Lower bounds from smaller clusters, for charges (+2, +2, −1, −1, −2) of masses (10, 10, 2, 1.5, 1)

Five point charges move in continuous three-dimensional space, with H = Σ pᵢ²/2mᵢ + Σᵢ<ⱼ qᵢqⱼ/rᵢⱼ and ħ = 1. Particles 1 to 5 have charges +2, +2, −1, −1, −2 and masses 10, 10, 2, 1.5, 1. E is the bottom of the spectrum, at zero total momentum, with identical particles symmetric in space. Labels such as 13 name groups of particles. Bound E by splitting H.

Bounds are rounded outwards (lower ones down, upper ones up). Gaps, and percentages of them, come from the printed numbers.

If H is split into pieces, E is at least the sum of their ground energies. An attraction −g/r with kinetic energy νk²/2, where the momentum k is conjugate to the separation, has the ground energy −g²/(2ν). An isolated pair has ν = 1/mᵢ + 1/mⱼ:
attracting pairs | g | ν | energy alone
13, 23 | 2 | 0.6 | −10/3
14, 24 | 2 | 23/30 | −60/23
15, 25 | 4 | 1.1 | −80/11

Drop the repulsions (12, 34, 35, 45) and divide each particle's kinetic energy equally among its attractions. Rounded down, the pairs get ν₁₃ = ν₂₃ = 0.2833; ν₁₄ = ν₂₄ = 11/30; ν₁₅ = ν₂₅ = 8/15, so E ≥ −½[2 × 4/0.2833 + 2 × 4/(11/30) + 2 × 16/(8/15)] ≥ −55.029. Better, particle 1 gives 0.33 to 13 and 0.67 to 15; 2 gives 0.33 to 23 and 0.67 to 25; 3 gives 0.5 to 13 and 0.5 to 23; 4 gives 0.5 to 14 and 0.5 to 24; 5 gives 0.5 to 15 and 0.5 to 25. Then ν₁₃ = ν₂₃ = 0.283; ν₁₄ = ν₂₄ = 1/3; ν₁₅ = ν₂₅ = 0.567, and E ≥ −½[2 × 4/0.283 + 2 × 4/(1/3) + 2 × 16/0.567] ≥ −54.353.

At zero total momentum p₁ can be eliminated, and any combination Σcₙpₙ with cⱼ − cᵢ = 1 (and c₁ = 0) is conjugate to the separation of i and j. A semidefinite program picks
k₁₃ = 0.27p₂ + p₃ + 0.176p₄ + 0.161p₅, ν₁₃ = 0.366
k₁₄ = 0.19p₂ + 0.124p₃ + p₄ + 0.114p₅, ν₁₄ = 0.435
k₁₅ = 0.284p₂ + 0.169p₃ + 0.17p₄ + p₅, ν₁₅ = 0.712
k₂₃ = −0.27p₂ + 0.73p₃ − 0.094p₄ − 0.109p₅, ν₂₃ = 0.366
k₂₄ = −0.19p₂ − 0.066p₃ + 0.81p₄ − 0.076p₅, ν₂₄ = 0.435
k₂₅ = −0.284p₂ − 0.115p₃ − 0.114p₄ + 0.716p₅, ν₂₅ = 0.712
To three decimals, Σνk² is 0.2p₂² + 0.599p₃² + 0.765p₄² + 1.099p₅² + 0.2p₂·p₃ + 0.2p₂·p₄ + 0.2p₂·p₅ + 0.2p₃·p₄ + 0.2p₃·p₅ + 0.2p₄·p₅, and twice the kinetic energy is 0.2p₂² + 0.6p₃² + 0.767p₄² + 1.1p₅² + 0.2p₂·p₃ + 0.2p₂·p₄ + 0.2p₂·p₅ + 0.2p₃·p₄ + 0.2p₃·p₅ + 0.2p₄·p₅. Unrounded, the latter minus the former is positive semidefinite. So E ≥ −½[2 × 4/0.366 + 2 × 4/0.435 + 2 × 16/0.712] ≥ −42.597.

A triple can also keep part of a repulsion. Each takes a positive part of the kinetic form, which fixes its three ν (rounded here, with their shares of the isolated values; the rest of each is spent in triples that lack that pair). Its energy is at least inf (hφ)/φ for its Hamiltonian h and any φ > 0 (Barta). Here log φ is a polynomial of 255 terms in compactified distances, and Bernstein expansions verify the infimum. With optimized shares:
134 (and likewise 234): potential −0.42/r₁₃ − 0.46/r₁₄ + 0.5/r₃₄, with ν₁₃ = 0.09579 (16%), ν₁₄ = 0.11491 (15%), ν₃₄ = 0.02717 (2.3%). Its pair 14 alone would have −0.9207, and the triple is above −0.9305.
135 (and likewise 235): potential −0.9/r₁₃ − 0.88/r₁₅ + 1/r₃₅, with ν₁₃ = 0.1932 (32%), ν₁₅ = 0.1847 (17%), ν₃₅ = 0.0601 (4.0%). Its pair 15 alone would have −2.096, and the triple is above −2.1177.
145 (and likewise 245): potential −0.96/r₁₄ − 0.84/r₁₅ + 1/r₄₅, with ν₁₄ = 0.2356 (31%), ν₁₅ = 0.1804 (16%), ν₄₅ = 0.1165 (7.0%). Its pair 14 alone would have −1.956, and the triple is above −1.9814.
123: potential −0.68/r₁₃ − 0.68/r₂₃ + 0.8/r₁₂, with ν₁₃ = 0.1932 (32%), ν₂₃ = 0.1932 (32%), ν₁₂ < 0.0001. Its pair 13 alone would have −1.197, and the triple is above −1.2694.
124: potential −0.58/r₁₄ − 0.58/r₂₄ + 0.48/r₁₂, with ν₁₄ = 0.2309 (30%), ν₂₄ = 0.2309 (30%), ν₁₂ < 0.0001. Its pair 14 alone would have −0.7285, and the triple is above −1.0200.
125: potential −2.28/r₁₅ − 2.28/r₂₅ + 2.72/r₁₂, with ν₁₅ = 0.6072 (55%), ν₂₅ = 0.6072 (55%), ν₁₂ < 0.0001. Its pair 15 alone would have −4.281, and the triple is above −4.4329.
So E ≥ −2 × 0.9305 − 2 × 2.1177 − 2 × 1.9814 − 1.2694 − 1.0200 − 4.4329 ≥ −16.782.

From above, 300 correlated Gaussians give E ≤ −12.572, in ball arithmetic. Relative to that energy:
pieces | E ≥ | gap | seconds
pairs, equal shares | −55.029 | 338% | –
pairs, tuned shares | −54.353 | 332% | –
pairs, mixed momenta | −42.597 | 239% | 0.02
triples | −16.782 | 33% | 140
Thus −16.782 ≤ E ≤ −12.572, from the row for triples. Triples close 86% of the gap that pairs leave.

The rest is uncertified. The triples' own trial energies add up to −16.560, so up to about 5.3% of their gap comes from bounding them, and the rest from the splitting. With the repulsions dropped, the best triples would give about −40.7. In the Gaussian state the repulsion is 7.20 (12), 1.42 (34), 3.42 (35) and 2.92 (45), or 50% of the pairs' gap of 30.025. Each triple's mean in that state exceeds its bound. The last column is the loss, relative to |E|, of the best splitting without that triple and its copies.
triple | mean | excess, over all copies | loss without it
134 (×2) | −0.6185 | 0.6240 | 7.1%
135 (×2) | −1.4641 | 1.3072 | 18%
145 (×2) | −1.3746 | 1.2136 | 16%
123 | −0.9756 | 0.2938 | 9.0%
124 | −0.7526 | 0.2674 | 4.6%
125 | −3.9304 | 0.5025 | 55%

The relaxations' optimal ⟨1/r⟩, beside the Gaussian state's:
pairs | coupling | pairs' optimum | triples' optimum | Gaussians
12 | +4 | dropped | 1.4 | 1.80
13, 23 | −2 | 5.46 | 2.6 | 2.43
14, 24 | −2 | 4.60 | 2.3 | 1.88
15, 25 | −4 | 5.62 | 2.7 | 2.86
34 | +1 | dropped | 0.66 | 1.42
35 | +2 | dropped | 0.60 | 1.71
45 | +2 | dropped | 0.59 | 1.46